Two-sided bounds on the π ionization energies of 3-borylphenol

3-Borylphenol, C₆H₇BO, is the planar ring C(OH)–CH–C(BH₂)–CH–CH–CH, numbered 1 to 6 in that order, with O7 on C1 and B8 on C3. The ring atoms lie on a circle in the yz plane, with z pointing from its centre to C1 and numbers increasing from +z towards +y, and outside bonds are radial (120° angles within substituents, O–H turned towards the next ring atom). It has C1–C2 = 1.41, C2–C3 = 1.41, C3–C4 = 1.41, C4–C5 = 1.40, C5–C6 = 1.40, C6–C1 = 1.40, C1–O7 = 1.35, C3–B8 = 1.54, O–H = 0.97, C–H = 1.09 and B–H = 1.19 Å. Ĥ is the Coulomb Hamiltonian of 8 π electrons (48 more are frozen) in 8 orbitals: π₁² π₂² π₃² π₄² of Hartree–Fock (RHF) in cc-pVDZ, and the 4 virtual π combinations closest to the STO-3G space. Its rounded integrals define a finite-basis problem, not the continuum one. Energies are in eV, with totals counted from E(RHF) = −330.839 Eh. The Fock levels are π₁ −16.08 (64% on O7), π₂ −13.09 (20% on C4), π₃ −9.44, π₄ −8.53 (29% on C4), π₅ 4.09 (49% on B8), π₆ 6.54 (27% on C5), π₇ 8.50 (38% on B8) and π₈ 12.95 (23% on C3). Percentages are uncertified weights of orbitals on atoms and, below, of vectors in excitations i → a of the RHF determinant (only the largest are listed).

ψ is the lowest of 1764 ¹A′ states (in Cs). Bound the vertical ionization energies I₁ ≤ I₂ ≤ …, counted within each symmetry, to ²A″ states of C₆H₇BO⁺ in the same orbitals, with trial spaces of up to n + 1 holes and n particles (1h, 2h1p, …) and sharp floors under higher levels. Bounds are rounded outwards. Widths are taken from the printed bounds; other table entries, intermediate steps and diagnostics use unrounded values.

As exceptions, the intervals for I + ε and comparisons between bounds come from the printed numbers. In the tables, the Ritz value θ₁ is an upper bound, and so is rounded up.

A converged Temple bound fixes ψ's energy at −1.7862. Counted from there, Ritz values θ_j are upper bounds on I_j. Let W be the Gram matrix of their residuals, with W₁₁ = σ₁². Let β_m be level m + 1, rounded down after an untimed diagonalization and proved by a Cholesky factorization, so that I_(m+1) ≥ β_m. If θ_m < β_m, the eigenvalues of the m×m matrix θ_j δ_jk − W_jk/√((β_m − θ_j)(β_m − θ_k)) are lower bounds on I₁ to I_m (Lehmann; Temple for m = 1).

²A″ has 2352 states, beginning with 90% π₄ hole, 89% π₃ hole, 73% π₂ hole and 29% π₁ hole, and β₁ = 9.35, β₂ = 11.90 and β₃ = 14.60. The bare π₄ hole has θ = 8.530 + 1.786, and 31% of its variance is from 2h1p terms; its largest part is 5.6% π₂ π₄ → π₆. At 3h2p, θ₁ = 8.555, θ₂ = 9.432, W₁₁ = 3.008, W₂₂ = 2.883 and |W₁₂| = 0.04684. Temple gives I₁ ≥ 8.555 − 3.008/(9.35 − 8.555) ≈ 4.77. For m = 2 the diagonal is 8.555 − 3.008/3.345 = 7.66 and 9.432 − 2.883/2.468 = 8.26, and the coupling 0.04684/√(3.345×2.468) = 0.0163, so I₁ ≥ 7.65 and I₂ ≥ 8.26.
space | size | ms | θ₁ | σ₁ | I₁ ≥ (m = 1) | I₁ ≥ (m = 2) | I₁ ≥ (m = 3) | I₂ without β₁ | I₃ without β₂
1h | 4 | 9 | 10.32 | 6.00 | – | −41.68 | – | [−12.44, 11.23] | ≤ 14.88
2h1p | 68 | 7 | 9.56 | 5.00 | – | −5.97 | −6.39 | [4.53, 10.41] | [4.65, 13.22]
3h2p | 412 | 13 | 8.56 | 1.73 | 4.77 | 7.65 | 8.05 | [8.87, 9.44] | [10.36, 12.03]
4h3p | 1176 | 130 | 8.50 | 1.01 | 7.30 | 8.19 | 8.32 | [9.20, 9.38] | [11.44, 11.94]
5h4p | 1940 | 550 | 8.4768 | 0.167 | 8.4447 | 8.4685 | 8.4721 | [9.3511, 9.3544] | [11.888, 11.902]
6h5p | 2284 | 1300 | 8.4764 | 0.0700 | 8.4707 | 8.4749 | 8.4755 | [9.3539, 9.3542] | [11.8984, 11.9010]
At 3h2p, m = 3 is 7.4 times as tight as Temple.

The best bounds, including those from β, compare with Koopmans' theorem (ε is the Fock level, as rounded) as follows, for the distinct tabulated levels enclosed to within 2 eV:
state | largest part | I | width/I | Koopmans' −ε | I + ε
1 ²A″ | 90% π₄ hole | [8.4755, 8.4764] | 0.011% | 8.53 | [−0.0545, −0.0536]
2 ²A″ | 89% π₃ hole | [9.3539, 9.3542] | 0.0032% | 9.44 | [−0.0861, −0.0858]
3 ²A″ | 73% π₂ hole | [11.90, 11.9010] | 0.0084% | 13.09 | [−1.1900, −1.1890]